Classical Heisenberg spins on the hyperoctagon lattice, with J₁ and J₃

The infinite hyperoctagon lattice has sites (1,0,−1), (0,0,0), (−1,1,0), (0,−1,1), repeated with periods (2,2,2), (2,−2,2) and (−2,2,2), with metric R² = x² + y² + z². Each site has a classical unit vector S in three dimensions, and H = Σ J Sᵢ·Sⱼ, counting each pair once, with couplings labelled by symmetry class.

class | R² | example | pairs per site
1 | 2 | (0,0,0) to (−1,1,0) | 3/2
3 | 10 | (0,0,0) to (3,1,0) | 3

Bound the ground-state energy per site, E₀, for (J₁, J₃) = (3, −2), (−4, 1), (2, −1) and (−5, 1).

Decimal bounds are rounded outwards (lower ones down, upper ones up). The field that saturates the spins is rounded up, and gaps come from the printed bounds.

The Luttinger–Tisza method relaxes |S| = 1 on every site to ⟨|S|²⟩ = 1 on average. The energy is then a quadratic form in Fourier modes, so E₀ ≥ min λ(k), where λ is the lowest eigenvalue of Λ = ½ Σ J e^(ik·r), summed over the separations r from one sublattice to another. Here k·r = ux + vy + wz, and the sublattices are those of (0,0,0), (0,−1,1), (1,0,−1) and (−1,1,0). The nonzero upper entries are
Λ₁₂ = (1/2)J₁ e^(i(−v+w)) + (1/2)J₃(e^(i(3v+w)) + e^(i(−v−3w)))
Λ₁₃ = (1/2)J₁ e^(i(u−w)) + (1/2)J₃(e^(i(u+3w)) + e^(i(−3u−w)))
Λ₁₄ = (1/2)J₁ e^(i(−u+v)) + (1/2)J₃(e^(i(3u+v)) + e^(i(−u−3v)))
Λ₂₃ = (1/2)J₁ e^(i(−u−v)) + (1/2)J₃(e^(i(3u−v)) + e^(i(−u+3v)))
Λ₂₄ = (1/2)J₁ e^(i(u+w)) + (1/2)J₃(e^(i(u−3w)) + e^(i(−3u+w)))
Λ₃₄ = (1/2)J₁ e^(i(−v−w)) + (1/2)J₃(e^(i(3v−w)) + e^(i(−v+3w)))

Symmetric points of the zone, with some exact eigenvalues, are:
k₁ = (0°, 0°, 0°): (−J₁ − 2J₃)/2 (×3), (3J₁ + 6J₃)/2
k₂ = (90°, 0°, 0°): (−3J₁ − 6J₃)/2, (J₁ + 2J₃)/2 (×3)
k₃ = (45°, 45°, 0°): (J₁ − 2J₃)/2, (2J₃ − J₁)/2, and two more
k₄ = (45°, 45°, 45°)

For (3, −2), in terms of each class's mean C = ⟨Sᵢ·Sⱼ⟩, the energy per site is E = (9/2)C₁ − 6C₃ ≥ −21/2.
In floating point, λ = −3/2, −1/2, −4.6098, −6.0622 at the symmetric points. The least found is −6.0828, at k = (47.4°, 42.6°, 42.6°). A grid of N steps along each reciprocal period misses at most B(2π/N)²/8, where B sums bounds on Λ's second derivatives in those phases. With B = 165/16, the grids N = 8, 64, 8192 (refined only where needed, in interval arithmetic) have the least λ = −6.0622, −6.0820, −6.08276, and so prove E₀ ≥ −6.86, −6.095, −6.0828, in 1 s. The eigenvector there would need |S|² = (4/3, 0, 4/3, 4/3) on the sublattices.
Coplanar spins at azimuth k·r + φ on the site at r (one φ for each sublattice), with k = (46.8°, 43.2°, 46.8°), φ = (0°, −90°, 180°, 90°), all at polar angle 90° (as whenever none is given), have C = (−0.46860, 0.52745) and E ≤ −5.2734. Noncoplanar spins, optimized in the 16-site cell with periods (4,4,0), (4,0,4), (0,4,4) (directions not listed), have C = (−0.57735, 0.57735) and E ≤ −6.0621. So −6.0828 ≤ E₀ ≤ −6.0621. Relative to the size of the upper bound, the gaps were 73% (bonds) and 0.34% (Luttinger–Tisza). The lower bound used only ⟨|S|²⟩ = 1, so it holds for every mode. The uniform mode has eigenvalue −3/2, so at magnetization M, E ≥ −6.0828 + 4.5828M², and a field h ≥ 9.17, which adds −hM, saturates the spins.

For (−4, 1), E = −6C₁ + 3C₃ ≥ −9.
Here λ = −3, −1, −5, −5.1962 at the symmetric points. The least found is −5.2915, at k = (50.4°, 39.6°, 39.6°). With B = 45/8, the grids N = 8, 64, 8192 have the least λ = −5.2255, −5.2914, −5.2915, and so prove E₀ ≥ −5.66, −5.2982, −5.2916, in 3 s. The eigenvector there would need |S|² = (4/3, 0, 4/3, 4/3) on the sublattices.
Coplanar spins with k = (37.8°, 37.8°, 37.8°), φ = (0°, 0°, 0°, 0°) have C = (0.62434, −0.31381) and E ≤ −4.6874. Noncoplanar spins, optimized in the 16-site cell with periods (4,4,0), (4,0,4), (0,4,4) (directions not listed), have C = (0.57735, −0.57735) and E ≤ −5.1961. So −5.2916 ≤ E₀ ≤ −5.1961. The gaps were 73% (bonds) and 1.8% (Luttinger–Tisza).

For (2, −1), E = 3C₁ − 3C₃ ≥ −6.
Here λ = 0, 0, −2.8284, −3.4641 at the symmetric points. The least found is −3.4641, at k₄. With B = 21/4, the grids N = 8, 64, 8192 each have the least λ = −3.4641, and so prove E₀ ≥ −3.87, −3.4705, −3.4642, in 0.3 s.
Coplanar spins with k = (45°, 45°, 45°), φ = (0°, 180°, 180°, 180°) have C = (−1/2, 1/2) and E = −3. Noncoplanar spins, optimized in the 16-site cell with periods (4,4,0), (4,0,4), (0,4,4) (directions not listed), have C = (−0.57735, 0.57735) and E ≤ −3.4641. So −3.4642 ≤ E₀ ≤ −3.4641. The gaps were 73% (bonds) and 0.0029% (Luttinger–Tisza, all from the grid and rounding).

For (−5, 1), E = −(15/2)C₁ + 3C₃ ≥ −21/2.
Here λ = −9/2, −3/2, −6.1033, −6.0622 at the symmetric points. The least found is −6.2650, at k = (45°, 45°, 30°). With B = 93/16, the grids N = 8, 64, 8192 have the least λ = −6.2355, −6.26439, −6.26498, and so prove E₀ ≥ −6.69, −6.2714, −6.2650, in 3 s. The eigenvector there would need |S|² = (1.56, 0.44, 0.44, 1.56) on the sublattices.
Coplanar spins with k = (34°, 34°, 34°), φ = (0°, 0°, 0°, 0°) have C = (0.68730, −0.17237) and E ≤ −5.6718. Coplanar spins, optimized in the 16-site cell with periods (0,4,0), (4,0,4), (4,0,−4) (directions not listed), have C = (0.73729, −0.19119) and E ≤ −6.1032. So −6.2650 ≤ E₀ ≤ −6.1032. The gaps were 72% (bonds) and 2.7% (Luttinger–Tisza).